Conditions for an energy difference from 2-RDM bounds: 6 electrons in 6 orbitals of the molecule CC=C1SS1 with its C1–C2 bond stretched to 2.00 Å

The molecule C₃H₄S₂ (SMILES CC=C1SS1, with its heavy atoms numbered from the left), with its C1–C2 bond stretched from 1.49 to 2.00 Å. Bond lengths in Å: C2–C3 1.31; C1–H6 1.09. We keep 6 electrons in 6 atom-centred combinations of RHF/6-31G orbitals, and freeze the other 48. They are 1 = sp(C1→H6), 2 = s(H6), 3 = p(C2), 4 = p(C3), 5 = sp(C1→C2), 6 = sp(C2→C1).

H = Σ h_pq E_pq + ½ Σ (pq|rs)(E_pq E_rs − δ_qr E_ps), where E_pq = a_p†a_q + b_p†b_q, and a and b annihilate up and down electrons. Our bounds are for this finite model, defined by these rounded integrals, with h_pq = h_qp, (pq|rs) = (qp|rs) = (rs|pq) and all others zero. All energies are in millihartree.
h11 = −2223, h22 = −1798, h33 = −1967, h44 = −1616, h55 = −2199, h66 = −2223, h12 = −422, h15 = −147, h16 = −21, h25 = −27, h26 = −16, h34 = −161, h56 = −184
(11|11) = 789, (11|22) = 491, (11|33) = 240, (11|44) = 176, (11|55) = 603, (11|66) = 299, (22|22) = 825, (22|33) = 190, (22|44) = 164, (22|55) = 362, (22|66) = 222, (33|33) = 599, (33|44) = 333, (33|55) = 290, (33|66) = 565, (44|44) = 627, (44|55) = 197, (44|66) = 310, (55|55) = 670, (55|66) = 376, (66|66) = 710
(12|12) = 13, (15|15) = 62, (16|16) = 2, (25|25) = 6, (34|34) = 5, (35|35) = 1, (36|36) = 57, (45|45) = 1, (46|46) = 2, (56|56) = 10
(11|12) = 4, (11|15) = 19, (11|16) = 6, (11|25) = 3, (11|26) = −2, (11|56) = −20, (22|12) = 24, (22|15) = 10, (22|16) = 6, (22|25) = −24, (22|26) = −6, (22|34) = 1, (22|56) = −6, (33|12) = −2, (33|15) = 15, (33|16) = −7, (33|25) = 8, (33|26) = −1, (33|34) = −5, (33|56) = −9, (44|12) = 1, (44|15) = 13, (44|16) = −1, (44|25) = 4, (44|34) = −8, (44|56) = −2, (55|12) = −15, (55|15) = 28, (55|16) = 2, (55|25) = 16, (55|26) = −1, (55|34) = −1, (55|56) = −7, (66|12) = −3, (66|15) = 24, (66|16) = −7, (66|25) = 12, (66|26) = −1, (66|34) = −9, (66|56) = −3
(12|15) = 4, (12|25) = −3, (12|56) = 1, (13|36) = −1, (15|16) = −5, (15|25) = −1, (15|26) = 1, (15|56) = 4, (25|56) = 1, (26|56) = 1, (34|56) = 1, (35|36) = 1, (36|45) = 1, (36|46) = −4

Let Δ be the energy of the lowest triplet with 6 electrons less that of the lowest singlet with 6, which is a spin gap within these orbitals. The difference of two lower bounds only estimates Δ. A rigorous window takes each lower bound against the other state's upper bound, so its width is the sum of the two gaps. Which conditions narrow it? The variational 2-RDM (two-electron reduced density matrix) lower bound, or bootstrap, is a semidefinite program. Its unknowns are the one- and two-body moments (expectation values), and it minimizes ⟨H⟩ under conditions that the true state meets. The moments that it finds, the minimizer, need not be those of any state. They can be taken real, and averaged over spin rotations and the changes of orbitals' signs that leave H unchanged. For an open shell, averaging over rotations makes the program smaller but the bound weaker. We start with the sum rules ⟨N⟩ = 6, ⟨E_pq N⟩ = 6⟨E_pq⟩ and ⟨S²⟩ = 0 for the singlet, or ⟨N⟩ = 6, ⟨E_pq N⟩ = 6⟨E_pq⟩ and ⟨S²⟩ = 2 for the triplet, and with ⟨O†O⟩ ≥ 0 for every O that removes two electrons (the P condition), adds two (Q) or moves one (G). At each step we try further conditions, going on to larger ones, up to a limit, if none gains much. We shortlist them by their results, and from that list keep for both states the cheapest that narrows the window at least three quarters as much as the best. Where a cost differs between the states we give the larger.

For orbital 1, say, α1 = a1†a1, β1 = b1†b1, α1′ = 1 − α1, n1 = E11, q1 = n1 − 1, S1 is its spin, and s1 projects on single occupation. Numbers are computed in floating point unless they are called proved. Proved bounds are rounded outwards. Unproved energies and gains can be off by 1 in their last digit, as we round them so that they add up. Working uses the printed numbers, an expectation value given without working uses the unrounded moments, and a 0 may be a small number rounded.

The upper bounds come from trial states. Their main configurations are given as the number of electrons in each orbital, with their weights rounded down.
With 6 electrons, the lowest singlet eigenvector is at −8521.671, with 111111 26.2%, 201111 11.8%, 111102 7.7%, 110211 6.9%, 021111 6.8%, 111120 5.5%.
With 6 electrons, the lowest triplet eigenvector is at −8299.262, with 111111 39.1%, 201111 17.5%, 021111 10.2%, 111102 10.1%, 111120 8.0%, 201102 5.5%.
They put Δ at 222.409.

Step 1. P, Q and G leave gaps of 4.139 and 79.295. So the difference of the two lower bounds has an error of −75.156, and the window on Δ has width 83.434.

We look at the singlet. We show a few of the moments, rounded, in units of 10⁻⁴. We mostly pick ones that differ a lot from the trial state's, or that a test below depends on.
moment | meaning | trial state | minimizer
S1·S5 | spin correlation of sp(C1→H6) and sp(C1→C2) | 124 | 227
S1·S6 | spin correlation of sp(C1→H6) and sp(C2→C1) | −130 | −226
S2·S6 | spin correlation of s(H6) and sp(C2→C1) | 119 | 221
S3·S4 | spin correlation of p(C2) and p(C3) | −5076 | −5136
S3·S6 | spin correlation of p(C2) and sp(C2→C1) | 292 | 393
E51² | a pair from sp(C1→H6) to sp(C1→C2) | −69 | −133
E63E64 | electrons from p(C2) to sp(C2→C1) and from p(C3) to sp(C2→C1) | 41 | 344
Against the trial state, the minimizer changes the terms of H that move no electrons by −7.91. Among the others, it saves most on moving a pair from sp(C1→H6) to sp(C1→C2) (−0.39), then two electrons from p(C2) and p(C3) to sp(C2→C1) (−0.24), then two electrons from sp(C1→H6) to sp(C1→C2) and sp(C2→C1) (−0.15).

To find the numbered tests, we scan thousands of simple inequalities at the minimizer, and pick a few that it breaks, favouring short ones with a large estimated gain.

Erdahl's T1 condition is ⟨O†O + OO†⟩ ≥ 0 for any sum O of products of three annihilators. The three-body terms cancel.
(1) This tests the spins and occupations of p(C2), p(C3) and sp(C2→C1) with the T1 operators u = a3a4b6 and v = a3b4a6, writing (u,v) for ⟨u†v + vu†⟩.
(u,u) = ⟨α3α4β6 + α3′α4′β6′⟩ = ⟨¼ + ¼ q3q4 + ¼ q3q6 + ¼ q4q6 + ⅓ S3·S4 − ⅓ S3·S6 − ⅓ S4·S6⟩ = 2500 + ¼(−3149) + ¼(−373) + ¼(370) + ⅓(−5136) − ⅓(393) − ⅓(−393) = 0
(v,v) = ⟨α3β4α6 + α3′β4′α6′⟩ = ⟨¼ + ¼ q3q4 + ¼ q3q6 + ¼ q4q6 − ⅓ S3·S4 + ⅓ S3·S6 − ⅓ S4·S6⟩ = 2500 + ¼(−3149) + ¼(−373) + ¼(370) − ⅓(−5136) + ⅓(393) − ⅓(−393) = 3686
(u,v) = ⟨−a4†b6†b4a6⟩ = ⟨⅔ S4·S6⟩ = ⅔(−393) = −262
For O = 17u + v, (O,O) = 289(0) + 3686 + 34(−262) = −5222, which is impossible. The trial state gives 1740.

We look at the triplet. The unit is now 10⁻³.
moment | meaning | trial state | minimizer
S1·S2 | spin correlation of sp(C1→H6) and s(H6) | −435 | −472
S1·S5 | spin correlation of sp(C1→H6) and sp(C1→C2) | 13 | 39
S3·S4 | spin correlation of p(C2) and p(C3) | 210 | −313
S3·S5 | spin correlation of p(C2) and sp(C1→C2) | −128 | 64
E43 | an electron from p(C2) to p(C3) | 44 | 643
Against the trial state, the minimizer changes the terms of H that move no electrons by −1.83. Among the others, it saves most on moving an electron from p(C2) to p(C3) (−209.86).

(2) This tests the spins and occupations of sp(C1→H6), s(H6) and sp(C1→C2) with the T1 operators u = a1a2b5, v = b1a2a5 and w = a1b2a5.
(u,u) = ⟨α1α2β5 + α1′α2′β5′⟩ = ⟨¼ + ¼ q1q2 + ¼ q1q5 + ¼ q2q5 + ⅓ S1·S2 − ⅓ S1·S5 − ⅓ S2·S5⟩ = −5, which is already impossible
(v,v) = ⟨β1α2α5 + β1′α2′α5′⟩ = ⟨¼ + ¼ q1q2 + ¼ q1q5 + ¼ q2q5 − ⅓ S1·S2 − ⅓ S1·S5 + ⅓ S2·S5⟩ = 296
(w,w) = ⟨α1β2α5 + α1′β2′α5′⟩ = ⟨¼ + ¼ q1q2 + ¼ q1q5 + ¼ q2q5 − ⅓ S1·S2 + ⅓ S1·S5 − ⅓ S2·S5⟩ = 335
(u,v) = ⟨−a1†b5†b1a5⟩ = ⟨⅔ S1·S5⟩ = 26
(u,w) = ⟨−a2†b5†b2a5⟩ = ⟨⅔ S2·S5⟩ = −13
(v,w) = ⟨−a1†b2†b1a2⟩ = ⟨⅔ S1·S2⟩ = −315
For O = 7u − 4v − 3w, (O,O) = 49(−5) + 16(296) + 9(335) − 56(26) − 42(−13) + 24(−315) = −964, which is impossible. The trial state gives 160.

(3) An odd number of electrons in sp(C1→H6), s(H6) and p(C3) leaves a net spin. With Y = q1 + q2 + q4 and T = S1 + S2 − S4, Y + 2Tz is odd, so its square is at least 1, and averaging over rotations gives 3Y² + 4T² ≥ 3.
⟨Y²⟩ = ⟨3 − s1 − s2 − s4 + 2 q1q2 + 2 q1q4 + 2 q2q4⟩ = 3000 − 634 − 637 − 797 + 2(−361) + 2(14) + 2(−14) = 210
⟨T²⟩ = ⟨¾ s1 + ¾ s2 + ¾ s4 + 2 S1·S2 − 2 S1·S4 − 2 S2·S4⟩ = ¾(634) + ¾(637) + ¾(797) + 2(−472) − 2(12) − 2(13) = 557
⟨3Y² + 4T² − 3⟩ = 3(210) + 4(557) − 3000 = −142, which is impossible. The trial state gives 16.2.

T2 is like T1, but for products of a creator followed by two annihilators. T2′ extends T2 by letting each of its two squares add its own single annihilators, on any of the same orbitals, to O. Braces limit O to some orbitals. Three sets in braces give the orbitals for each of O's three factors. Doublet or quartet limits O to that spin. We can ask that a few orbitals have a positive reduced density matrix, with only the electron numbers and spins that the other orbitals can complete. Its higher moments are new unknowns, shared with any other condition on those orbitals.
A condition's cost is its number of Lagrange multipliers: one for an equation or inequality, and r(r + 1)/2 for each spin block with r rows, which makes 2034 for P, Q and G. Its gain is the rise in the bound when we add it and solve again.
To search for good orbitals for a type of condition, we estimate the gains of many choices for one state, solve with up to three of the most promising, and list the best for that state. Other candidates may just take the orbitals of a numbered test. In all we solve with 22 conditions, and list 12. From a long list like this one we also drop some at random, but never the best of all for that state.
condition | cost | singlet's gain | triplet's gain | error | width
(1) with any coefficients | 3 | 0.629 | 0.000 | −75.785 | 82.805
T1 on {1}{2}{5} | 4 | 0.314 | 3.181 | −72.289 | 79.939
(3) for every choice of orbitals | 60 | 0.000 | 2.897 | −72.259 | 80.537
T2′ on {1,2} | 81 | 0.005 | 0.000 | −75.161 | 83.429
density matrix of {1,2,4} | 105 | 0.040 | 3.307 | −71.889 | 80.087
density matrix of {1,2,5} | 105 | 0.988 | 3.818 | −72.326 | 78.628
density matrix of {3,5,6} | 105 | 1.391 | 4.278 | −72.269 | 77.765
T2′ on {3,4}†{6}{5,6} | 108 | 0.925 | 5.155 | −70.926 | 77.354
quartet T2 on {3,4,6}†{3,5,6}{4,5,6} | 171 | 1.673 | 0.000 | −76.829 | 81.761
density matrices of {1,2,3}, {1,2,4}, {1,2,5} and {3,5,6} | 420 | 2.288 | 12.442 | −65.002 | 68.704
T2 on {3,4,5,6}†{3,6}{5,6} | 484 | 1.416 | 6.622 | −69.950 | 75.396
T1 on {1,2,3,5,6} | 875 | 2.260 | 12.547 | −64.869 | 68.627
We keep the density matrices of {1,2,3}, {1,2,4}, {1,2,5} and {3,5,6}, and the gaps become 1.851 and 66.853.

Step 2. The triplet has the larger gap. The unit is now 10⁻⁴.
moment | meaning | trial state | minimizer
S1·S6 | spin correlation of sp(C1→H6) and sp(C2→C1) | −122 | −22
S2·S6 | spin correlation of s(H6) and sp(C2→C1) | 112 | 135
S3·S4 | spin correlation of p(C2) and p(C3) | 2102 | −3009
S3·S5 | spin correlation of p(C2) and sp(C1→C2) | −1277 | 571
E43 | an electron from p(C2) to p(C3) | 439 | 6300

The negative eigenvalues of the whole T1 matrix, over spin orbitals, add up to −2148 in those units, with most weight on products of the orbitals 346 (20%), 345 (15%), 456 (11%) and 126 (6%). Those of T2 add up to −8034, led by 6†34 (5%), 3†46 (5%), 5†34 (4%) and 4†36 (4%).

(4) This tests the spins and occupations of sp(C1→H6), s(H6) and sp(C2→C1) with the T1 operators u = a1a2b6, v = a1b2a6 and w = b1a2a6.
(u,u) = ⟨α1α2β6 + α1′α2′β6′⟩ = ⟨¼ + ¼ q1q2 + ¼ q1q6 + ¼ q2q6 + ⅓ S1·S2 − ⅓ S1·S6 − ⅓ S2·S6⟩ = −15, which is already impossible
(v,v) = ⟨α1β2α6 + α1′β2′α6′⟩ = ⟨¼ + ¼ q1q2 + ¼ q1q6 + ¼ q2q6 − ⅓ S1·S2 + ⅓ S1·S6 − ⅓ S2·S6⟩ = 2890
(w,w) = ⟨β1α2α6 + β1′α2′α6′⟩ = ⟨¼ + ¼ q1q2 + ¼ q1q6 + ¼ q2q6 − ⅓ S1·S2 − ⅓ S1·S6 + ⅓ S2·S6⟩ = 2995
(u,v) = ⟨−a2†b6†b2a6⟩ = ⟨⅔ S2·S6⟩ = 90
(u,w) = ⟨−a1†b6†b1a6⟩ = ⟨⅔ S1·S6⟩ = −15
(v,w) = ⟨−a1†b2†b1a2⟩ = ⟨⅔ S1·S2⟩ = −2920
For O = 2u − v − w, (O,O) = 4(−15) + 2890 + 2995 − 4(90) − 4(−15) + 2(−2920) = −315, which is impossible. The trial state gives 72. Mixing in 315/387 ≈ 81% of the trial state would repair it, so alone it can close at most that much of the gap.

We solve with 21 conditions, and list 10.
condition | cost | singlet's gain | triplet's gain | error | width
(4) alone | 1 | 0.000 | 0.893 | −64.109 | 67.811
quartet T2 on {1,2,5,6} | 300 | 0.254 | 0.171 | −65.085 | 68.279
T2′ on {3,4,6} | 606 | 0.342 | 1.765 | −63.579 | 66.597
density matrix of {3,4,5,6} | 860 | 0.929 | 4.653 | −61.278 | 63.122
T1 on {1,3,4,5,6} | 875 | 0.910 | 4.222 | −61.690 | 63.572
density matrices of {2,3,4,6} and {3,4,5,6} | 1720 | 1.120 | 4.757 | −61.365 | 62.827
quartet T2 on {1,2,3,4,5,6}†{1,3,5,6}{2,3,5,6} | 1830 | 0.877 | 0.181 | −65.698 | 67.646
all of T1 | 2695 | 1.257 | 6.407 | −59.852 | 61.040
T2′ on {1,3,4,5,6}†{3,4,5,6}{3,4,5,6} | 4560 | 1.034 | 4.342 | −61.694 | 63.328
T2′ on {1,2,3,4,5,6}†{3,4,5,6}{3,4,5,6} | 6552 | 1.127 | 4.540 | −61.589 | 63.037
We keep the density matrices of {2,3,4,6} and {3,4,5,6}, and the gaps become 0.731 and 62.096.

Step 3. The triplet has the larger gap. The unit is now 10⁻³.
moment | meaning | trial state | minimizer
S1·S2 | spin correlation of sp(C1→H6) and s(H6) | −435 | −438
S1·S6 | spin correlation of sp(C1→H6) and sp(C2→C1) | −12 | −2
S3·S4 | spin correlation of p(C2) and p(C3) | 210 | −257
S3·S5 | spin correlation of p(C2) and sp(C1→C2) | −128 | 59
E43 | an electron from p(C2) to p(C3) | 44 | 619

(5) An odd number of electrons in sp(C1→H6), s(H6) and sp(C2→C1) leaves a net spin. With Y = q1 + q2 + q6 and T = S1 + S2 − S6, Y + 2Tz is odd, so 3Y² + 4T² ≥ 3.
⟨Y²⟩ = ⟨3 − s1 − s2 − s6 + 2 q1q2 + 2 q1q6 + 2 q2q6⟩ = 3000 − 589 − 592 − 769 + 2(−405) + 2(24) + 2(−27) = 234
⟨T²⟩ = ⟨¾ s1 + ¾ s2 + ¾ s6 + 2 S1·S2 − 2 S1·S6 − 2 S2·S6⟩ = ¾(589) + ¾(592) + ¾(769) + 2(−438) − 2(−2) − 2(13) = 564.5
⟨3Y² + 4T² − 3⟩ = 3(234) + 4(564.5) − 3000 = −40, which is impossible. The trial state gives 21.1.

We solve with 6 conditions, and list 5.
condition | cost | singlet's gain | triplet's gain | error | width
(5) for every choice of orbitals | 60 | 0.000 | 0.301 | −61.064 | 62.526
density matrix of {1,2,6} | 105 | 0.031 | 5.581 | −55.815 | 57.215
density matrix of {1,2,4,6} | 860 | 0.094 | 15.903 | −45.556 | 46.830
T2′ on {1,5,6}†{1,2,6}{1,5,6} | 1446 | 0.292 | 1.744 | −59.913 | 60.791
quartet T2 | 4095 | 0.348 | 0.219 | −61.494 | 62.260
We keep the density matrix of {1,2,4,6}, and the gaps become 0.637 and 46.193.

In one more step we find no promising test that differs much from the earlier ones. We solve with 5 conditions, but the one that we would keep narrows the window by only 4%. We stop without it.

For comparison, P, Q and G would leave 0.646 and 60.731 with all of T1 at a cost of 2695, or 0.105 and 60.184 with all of T2′ at a cost of 30201.

For the member of the multiplet with Sz = S, which S₊ annihilates, instead of the average over rotations, P, Q and G alone would cost 5772 and leave an energy gap of 1.710 for the triplet.

For the conditions that we kept, the Lagrange multipliers write H as a constant plus terms with nonnegative expectation values (a sum-of-squares certificate, too long to print). Rounding them and the trial states, checking in exact arithmetic and rounding the result outwards proves −8522.309 ≤ E(singlet) ≤ −8521.670 and −8345.456 ≤ E(triplet) ≤ −8299.261.
So 176.214 ≤ Δ ≤ 223.048.